Ground-state phase diagram of the hard-core lattice gas on the triangular lattice

The infinite triangular lattice consists of the integer points (x, y), with metric R² = x² + xy + y². Each site has an occupation n = 0 or 1, and H = Σ V nᵢnⱼ − Σ μ nᵢ, counting each pair once, with couplings labelled by symmetry class. No two particles may form a pair of class 1, 2, 3, 4, 5 or 6.

class | R² | example | pairs per site
1 | 1 | (0,0) to (1,0) | 3
2 | 3 | (0,0) to (1,1) | 3
3 | 4 | (0,0) to (2,0) | 3
4 | 7 | (0,0) to (2,1) | 6
5 | 9 | (0,0) to (3,0) | 3
6 | 12 | (0,0) to (2,2) | 3
7 | 13 | (0,0) to (3,1) | 6
8 | 16 | (−3,0) to (1,0) | 3
9 | 19 | (0,0) to (3,2) | 6

Bound the ground-state energy per site, E₀, for all real V₇, V₈, V₉ and μ.

With spatial averages θ = ⟨n⟩ and P = ⟨nᵢnⱼ⟩, the energy per site is E = −μθ + 6V₇P₇ + 3V₈P₈ + 6V₉P₉. An inequality that holds in every state of a small cluster can be averaged over all the cluster's symmetry images. That makes it a linear constraint on these moments in any configuration, periodic or not. Below, a, b, c, … are the values on a cluster's sites, in order, and brackets give the classes of their pairs.

On the 15-site cluster a (2,−1), b (3,−1), c (0,0), d (1,0), e (3,0), f (4,0), g (0,1), k (3,1), l (−1,2), m (3,2), o (−1,3), p (0,3), r (1,3), s (2,3), t (0,4), add these lines, whose means follow the arrows:
  c + f + t → 3θ
  −(ck + cr + dt + et + fg + fp) → −6P₇
  −(cf + ct + ft) → −3P₈
  −(at + bt + cm + cs + fl + fo) → −6P₉
Over 49 allowed states the least sum is 0, so L₁ = θ − 2P₇ − P₈ − 2P₉ ≥ 0.
On the 19-site cluster a (1,−1), b (2,−1), c (3,−1), d (0,0), e (1,0), f (2,0), g (3,0), k (−1,1), l (0,1), m (1,1), o (2,1), p (3,1), r (−1,2), s (0,2), t (1,2), u (2,2), v (−1,3), w (0,3), β (1,3) [156 pairs excluded; au, aw, bv, bβ, cr, cw, dp, dβ, gk, gv, ku, pr in class 7; aβ, cv, kp in 8], the integer N = a+b+c+d+e+f+g+k+l+m+o+p+r+s+t+u+v+w+β has ⟨N⟩ = 19θ and ⟨N²⟩ = 19θ + 24P₇ + 6P₈, so (N−1)(N−2) ≥ 0 gives L₂ = 1 − 19θ + 12P₇ + 3P₈ ≥ 0.
On a (2,−2), b (0,−1), c (1,−1), d (2,−1), e (3,−1), f (−1,0), g (0,0), k (1,0), l (2,0), m (3,0), o (−1,1), p (0,1), r (1,1), s (2,1), t (−2,2), u (−1,2), v (0,2), w (1,2), β (2,2), γ (−1,3), ζ (0,3), add:
  −(a + b + c + d + e + f + g + k + l + m + o + p + r + s + t + u + v + w + β + γ + ζ) → −21θ
  au + aw + bm + bw + bγ + cβ + cζ + dt + dγ + ef + eu + eζ + fs + fζ + mo + mγ + oβ + st → 18P₇
  at + aβ + bζ + eγ + fm + tβ → 6P₈
  aγ + aζ + bβ + et + fβ + mt → 6P₉
Over 55 allowed states the least sum is −1, so L₃ = 1 − 21θ + 18P₇ + 6P₈ + 6P₉ ≥ 0.
On a (2,−2), b (3,−2), c (0,−1), d (1,−1), e (2,−1), f (3,−1), g (−1,0), k (0,0), l (1,0), m (2,0), o (3,0), p (−1,1), r (0,1), s (1,1), t (2,1), u (3,1), v (−1,2), w (0,2), β (1,2), γ (2,2), ζ (−1,3), η (0,3), κ (1,3), add:
  κ − (a + b + c + d + e + f + g + k + l + m + o + p + r + s + t + u + v + w + β + γ + ζ + η) → −21θ
  au + av + aβ + bp + bw + bγ + co + cβ + cζ + dγ + dη + eζ + fg + fv + fη + gt + gη + ku + op + oζ + pγ + uv − (eκ + kκ) → 20P₇
  aγ + bv + cη + fζ + go + pu − dκ → 5P₈
  aζ + aη + bη + cu + cγ + gγ − (bκ + gκ) → 4P₉
  bζ + gu − (aκ + cκ) → 0, in a further class 10, with R² = 21
Over 71 allowed states the least sum is −1, so L₄ = 1 − 21θ + 20P₇ + 5P₈ + 4P₉ ≥ 0.

These, with the obvious P₇ ≥ 0, P₈ ≥ 0 and P₉ ≥ 0, enclose a polytope with 8 vertices. As E is linear, its least value at a vertex bounds E₀ from below.

vertex | k with Lₖ = 0 | θ | P₇ | P₈ | P₉ | E
I | 1 | 0 | 0 | 0 | 0 | 0
II | 1, 2 | 1/13 | 1/26 | 0 | 0 | (3V₇ − μ)/13
III | 2, 3 | 1/15 | 1/45 | 0 | 0 | (2V₇ − μ)/15
IV | 2, 3, 4 | 1/16 | 1/96 | 1/48 | 0 | (V₇ + V₈ − μ)/16
V | 1, 2, 4 | 1/16 | 0 | 1/16 | 0 | (3V₈ − μ)/16
VI | 2, 3, 4 | 1/17 | 1/102 | 0 | 1/102 | (V₇ + V₉ − μ)/17
VII | 1, 2, 4 | 1/19 | 0 | 0 | 1/38 | (3V₉ − μ)/19
VIII | 3, 4 | 1/21 | 0 | 0 | 0 | −μ/21

Periodic structures realize these:
I: the empty lattice.
II: particles only where 3x − y ≡ 0 mod 13 (13-site √13×√13 cell).
III: particles only where 3x − y ≡ 0 mod 15 (15-site cell).
IV: particles only where 3x − y ≡ 0 mod 16 (16-site cell).
V: particles only at (0,0), with periods (4,0), (0,4) (16-site 4×4 cell).
VI: particles only where 3x − y ≡ 0 mod 17 (17-site cell).
VII: particles only where 2x − 3y ≡ 0 mod 19 (19-site √19×√19 cell).
VIII: particles only where 4x − y ≡ 0 mod 21 (21-site √21×√21 cell).

As all 8 are realized, the bound is always exact. A realized vertex is a ground state wherever no adjacent vertex (in brackets) is lower, for example:
VI: 19V₇ ≥ 15V₉ + 2μ (III), V₇ + 17V₈ ≥ 16V₉ + μ (IV), 32V₉ + 2μ ≥ 19V₇ (VII), 4μ ≥ 21V₇ + 21V₉ (VIII).
VII: μ ≥ 3V₉ (I), 19V₇ ≥ 13V₉ + 2μ (II), 19V₈ ≥ 16V₉ + μ (V), 19V₇ ≥ 32V₉ + 2μ (VI), 2μ ≥ 63V₉ (VIII).
VIII: μ ≥ 0 (I), 7V₇ ≥ μ (III), 21V₇ + 21V₈ ≥ 5μ (IV), 63V₈ ≥ 5μ (V), 21V₇ + 21V₉ ≥ 4μ (VI), 63V₉ ≥ 2μ (VII).

The last table starts from the box in which each moment has its own range, and admits the Lₖ by cluster size. It counts the region's vertices and those that a structure realizes. The searches whose results were kept took 0.3 s, with candidate clusters and inequalities already listed.

inequalities | vertices | realized | relative volume
none | 16 | 1 | 7510000
up to 15 sites | 5 | 1 | 78300
up to 19 sites | 5 | 4 | 1.04
up to 21 sites | 8 | 6 | 1.02
up to 23 sites | 8 | 8 | 1.00